Two-electron density-matrix bounds for PH₂⁻ with H1–P–H2 at 165°, (8e, 6o)

The model geometry is C2v, with these bond lengths in Å: each P–H 1.45. Angle: H1–P–H2 91°. From there the angle H1–P–H2 is set to 165°. H is the Coulomb Hamiltonian of 8 electrons in the 6 natural orbitals of a ¹A₁ CASSCF/cc-pVDZ solution, with 5 inner orbitals (3 a₁, 1 b₁, 1 b₂) kept full. This finite model is defined by its integrals in double precision, and its lower bounds say nothing about the continuum.

Orbitals (C2v labels; main atomic weights):
1 (a₁): on P; P 3s 64%, P 3p 24%
2 (b₁): P 3pπ
3 (b₂): σ(P–H); H 1s 52%, P 3p 46%
4 (a₁): σ(P–H); P 3p 57%, H 1s 34%
5 (a₁): σ*(P–H); H 1s 55%, P 3s 25%
6 (b₂): σ*(P–H); P 3p 52%, H 1s 47%

The determinant Φ with occupations |222200⟩ lies at −341.7310 hartree. E is H's lowest singlet eigenvalue, in millihartree (mEh) from there, and −E will be called the correlation energy. How closely does each positivity condition bound E, and what does it forbid?

Energy bounds are rounded outwards (lower ones down, upper ones up). The gaps and percentages that follow come from the printed numbers, and are rounded down where marked ≥.

⟨H⟩ is linear in the one- and two-electron density matrices (the moments), so its minimum under conditions that every state obeys is a lower bound, here certified in interval arithmetic. The minimizing moments are called the optimum. With annihilators a, occupations n = a†a and their total N, ⟨B†B⟩ ≥ 0 for any linear combination B of monomials aa (D), a†a† (Q) or a†a (G). For aaa (T1) or a†aa (T2), the three-electron terms cancel in ⟨B†B + BB†⟩ ≥ 0. The moments are spin-invariant, and obey the sum rules ⟨X(N − 8)⟩ = ⟨XS_z⟩ = 0 for X = 1 or a†a. So the 8 electrons form 10 singlet and 18 triplet pairs, and the 4 holes 3 and 3. The 135 distinct moments fill blocks of these sizes.
operators | A₁ | A₂ | B₁ | B₂
D, Q, spin 0 | 10 | 2 | 3 | 6
D, Q, spin 1 | 4 | 2 | 3 | 6
G, spin 0 | 14 | 4 | 6 | 12
G, spin 1 | 14 | 4 | 6 | 12
T1, spin 1/2 | 23 | 12 | 13 | 22
T1, spin 3/2 | 4 | 6 | 4 | 6
T2, spin 1/2 | 72 | 36 | 40 | 68
T2, spin 3/2 | 27 | 18 | 17 | 28

H couples Φ by V = 81 mEh to a function with occupations |222020⟩ that lies Δ = 561 above it, so those two alone reach about Δ/2 − √(V² + Δ²/4) = −11. Full CI (37 ¹A₁ functions) gives a state Ψ with the leading weights |222200⟩ 0.948, |222020⟩ 0.019, |221111⟩ 0.012, |220220⟩ 0.012, |202220⟩ 0.0044, |220202⟩ 0.0019 and occupations 1.998, 1.991, 1.959, 1.948, 0.084, 0.019. Ψ proves E ≤ −43.2518 and is numerically exact, so a lower bound's gap to that is its own slack. Among cheaper upper bounds, CISD (18 functions) gives −42.44 and CISDT (29 functions) gives −42.69.

In the ladder, Pauli caps each spin orbital at one electron. An eigenvalue is the least value of a condition's mean square over B with coefficients of norm 1, and the last column has those below −10⁻⁵ of the next two conditions, at each optimum.
conditions | E ≥ | gap | gap over −E | seconds | eigenvalues
D | −4182 | 4138.7482 | 9569% | 0.01 | Q −3.0, G −12
D+Pauli | −2152 | 2108.7482 | 4876% | 0.02 | Q −1.0, G −6.0
DQ | −62.50 | 19.2482 | 45% | 0.04 | G −0.059, T1 −0.033
DG | −57.81 | 14.5582 | 34% | 0.05 | Q −0.099, T1 −0.092
DQG | −44.704 | 1.4522 | 3.4% | 0.08 | T1 −0.0015, T2 −0.0029
DQG+T1 | −43.999 | 0.7472 | 1.7% | 0.1 | T2 −0.00091
DQG+T2 | −43.2681 | 0.0163 | 0.038% | 0.3 | –
DQG+T1+T2 | −43.2681 | 0.0163 | 0.038% | 0.3 | –

D alone lets orbital 3 [σ(P–H)] hold 3.98 electrons, and Pauli closes 49% of the D gap.

The D+Pauli optimum violates Q, for example on orbital 5 [σ*(P–H)]. For B = a†₅↑a†₅↓, B†B = (1−n₅↑)(1−n₅↓) = 1 − n₅↑ − n₅↓ + n₅↑n₅↓ has the mean 0.951 in Ψ, but −0.820 in that optimum. In all, Q closes 99.1% of the D+Pauli gap. Imposing this inequality alone gives E ≥ −2118, or 1.6% of the gain from Q.

The DQ optimum violates G, for example on orbital 6 [σ*(P–H)]. For B = a†₆↑a₆↓, B†B = (1−n₆↑)n₆↓ = n₆↓ − n₆↑n₆↓ has the mean 0.007 in Ψ, but −0.007 in that optimum. In all, G closes 92% of the DQ gap. Imposing this inequality alone gives E ≥ −61.97, or 3.0% of the gain from G.

The DG optimum violates Q, for example on orbitals 2 [P 3pπ], 4 [σ(P–H)] and 5 [σ*(P–H)]. Take B₁ = a†₅↑a†₅↓, B₂ = a†₂↑a†₂↓ and B₃ = a†₄↑a†₄↓.
rounded mean of | Ψ | DG
B₁†B₁ = (1−n₅↑)(1−n₅↓) = 1 − n₅↑ − n₅↓ + n₅↑n₅↓ | 0.951 | 0.898
B₂†B₂ = (1−n₂↑)(1−n₂↓) = 1 − n₂↑ − n₂↓ + n₂↑n₂↓ | 0.004 | 0.035
B₃†B₃ = (1−n₄↑)(1−n₄↓) = 1 − n₄↑ − n₄↓ + n₄↑n₄↓ | 0.020 | 0.025
B₁†B₂ = a₅↓a₅↑a†₂↑a†₂↓ = a†₂↑a†₂↓a₅↓a₅↑ | −0.065 | −0.154
B₁†B₃ = a₅↓a₅↑a†₄↑a†₄↓ = a†₄↑a†₄↓a₅↓a₅↑ | −0.135 | −0.171
B₂†B₃ = a₂↓a₂↑a†₄↑a†₄↓ = a†₄↑a†₄↓a₂↓a₂↑ | 0.009 | −0.048
For B = B₁ + 2B₂ + 2B₃, the last column gives ⟨B†B⟩ = 0.898 + 4×0.035 + 4×0.025 − 4×0.154 − 4×0.171 − 8×0.048 = −0.546, against 0.319 in Ψ. In all, Q closes 90% of the DG gap. Imposing this 3×3 block alone gives E ≥ −55.26, or 19% of the gain from Q. All of Q on these 3 orbitals gives E ≥ −53.88, or 30% of that gain.

The DQG optimum violates T1, for example on orbitals 3, 4 [σ(P–H)] and 5, 6 [σ*(P–H)]. Take B₁ = a₆↑a₅↓a₅↑, B₂ = a₆↑a₄↓a₄↑ and B₃ = a₆↑a₃↓a₃↑ (braces are anticommutators).
rounded mean of | Ψ | DQG
{B₁†, B₁} = n₅↑n₅↓n₆↑ + (1−n₅↑)(1−n₅↓)(1−n₆↑) = 1 − n₅↑ − n₅↓ − n₆↑ + n₅↑n₅↓ + n₅↑n₆↑ + n₅↓n₆↑ | 0.94868 | 0.94800
{B₂†, B₂} = n₄↑n₄↓n₆↑ + (1−n₄↑)(1−n₄↓)(1−n₆↑) | 0.02179 | 0.02372
{B₃†, B₃} = n₃↑n₃↓n₆↑ + (1−n₃↑)(1−n₃↓)(1−n₆↑) | 0.01261 | 0.01139
{B₁†, B₂} = [n₆↑ + (1−n₆↑)]a†₅↑a†₅↓a₄↓a₄↑ = a†₅↑a†₅↓a₄↓a₄↑ | −0.13467 | −0.14103
{B₁†, B₃} = [n₆↑ + (1−n₆↑)]a†₅↑a†₅↓a₃↓a₃↑ = a†₅↑a†₅↓a₃↓a₃↑ | −0.10625 | −0.10437
{B₂†, B₃} = [n₆↑ + (1−n₆↑)]a†₄↑a†₄↓a₃↓a₃↑ = a†₄↑a†₄↓a₃↓a₃↑ | 0.01586 | 0.01646
For B = B₁ − 4B₂ + 13B₃, the last column gives ⟨B†B + BB†⟩ = 0.94800 + 16×0.02372 + 169×0.01139 + 8×0.14103 − 26×0.10437 − 104×0.01646 = −0.04479, against 0.09383 in Ψ. In all, T1 closes 49% of the DQG gap. Imposing this 3×3 block alone gives E ≥ −44.687, or 2.4% of the gain from T1. All of T1 on these 4 orbitals gives E ≥ −44.600, or 15% of that gain.

The DQG optimum violates T2, for example on orbitals 3 [σ(P–H)] and 5, 6 [σ*(P–H)]. Take B₁ = a†₃↓a₆↑a₅↑ and B₂ = a†₅↓a₆↑a₃↑.
rounded mean of | Ψ | DQG
{B₁†, B₁} = (1−n₃↓)n₅↑n₆↑ + n₃↓(1−n₅↑)(1−n₆↑) = n₃↓ − n₃↓n₅↑ − n₃↓n₆↑ + n₅↑n₆↑ | 0.9486 | 0.9484
{B₂†, B₂} = n₃↑(1−n₅↓)n₆↑ + (1−n₃↑)n₅↓(1−n₆↑) | 0.0126 | 0.0110
{B₁†, B₂} = −[n₆↑ + (1−n₆↑)]a†₅↑a†₅↓a₃↓a₃↑ = −a†₅↑a†₅↓a₃↓a₃↑ | 0.1062 | 0.1044
In the last column the cross term's size exceeds the Cauchy–Schwarz limit √(0.9484×0.0110) = 0.1021. For B = B₁ − 9B₂, ⟨B†B + BB†⟩ = 0.9484 + 81×0.0110 − 18×0.1044 = −0.0398, against 0.0576 in Ψ. In all, T2 closes 99% of the DQG gap. Imposing this 2×2 block alone gives E ≥ −44.691, or 0.9% of the gain from T2. All of T2 on these 3 orbitals gives E ≥ −44.658, or 3.2% of that gain.

The DQG+T1 optimum violates T2, for example on orbitals 2 [P 3pπ] and 6 [σ*(P–H)]. For B = a†₂↓a₆↓a₂↑, {B†, B} = n₂↑(1−n₂↓)n₆↓ + (1−n₂↑)n₂↓(1−n₆↓) = n₂↓ − n₂↑n₂↓ + n₂↑n₆↓ − n₂↓n₆↓ has the rounded mean 0.00000 in Ψ, but −0.00020 in that optimum. In all, T2 closes 98% of the DQG+T1 gap. Imposing this inequality alone gives E ≥ −43.992, or 1.0% of the gain from T2. All of T2 on these 2 orbitals gives E ≥ −43.975, or 3.3% of that gain.

The optima's moments, here and above, are uncertified. In this selection, n with no arrow counts both spins, and S is an orbital's spin.
rounded mean of | Ψ | DQG+T1+T2 | DQG+T1 | DQG | DQ
n₁ | 1.998 | 1.998 | 1.997 | 1.996 | 1.971
n₂ | 1.991 | 1.991 | 1.989 | 1.989 | 1.979
n₃ | 1.959 | 1.959 | 1.959 | 1.959 | 1.957
n₄ | 1.948 | 1.948 | 1.946 | 1.945 | 1.944
n₅ | 0.084 | 0.085 | 0.088 | 0.089 | 0.118
n₆ | 0.019 | 0.019 | 0.020 | 0.022 | 0.031
a†₅↑a†₅↓a₄↓a₄↑ | −0.135 | −0.135 | −0.137 | −0.141 | −0.126
a†₅↑a†₅↓a₃↓a₃↑ | −0.106 | −0.106 | −0.104 | −0.104 | −0.099
a†₅↑a†₅↓a₂↓a₂↑ | −0.065 | −0.065 | −0.072 | −0.070 | −0.115
S₃·S₄ | −0.009 | −0.009 | −0.009 | −0.009 | −0.015
S₅·S₆ | −0.009 | −0.009 | −0.009 | −0.009 | −0.006

So −43.2681 ≤ E ≤ −43.2518. CISD provably holds at least 42.44/44.704 ≥ 94.9% of the correlation energy by DQG, and 42.44/43.2681 ≥ 98.0% by DQG+T1+T2.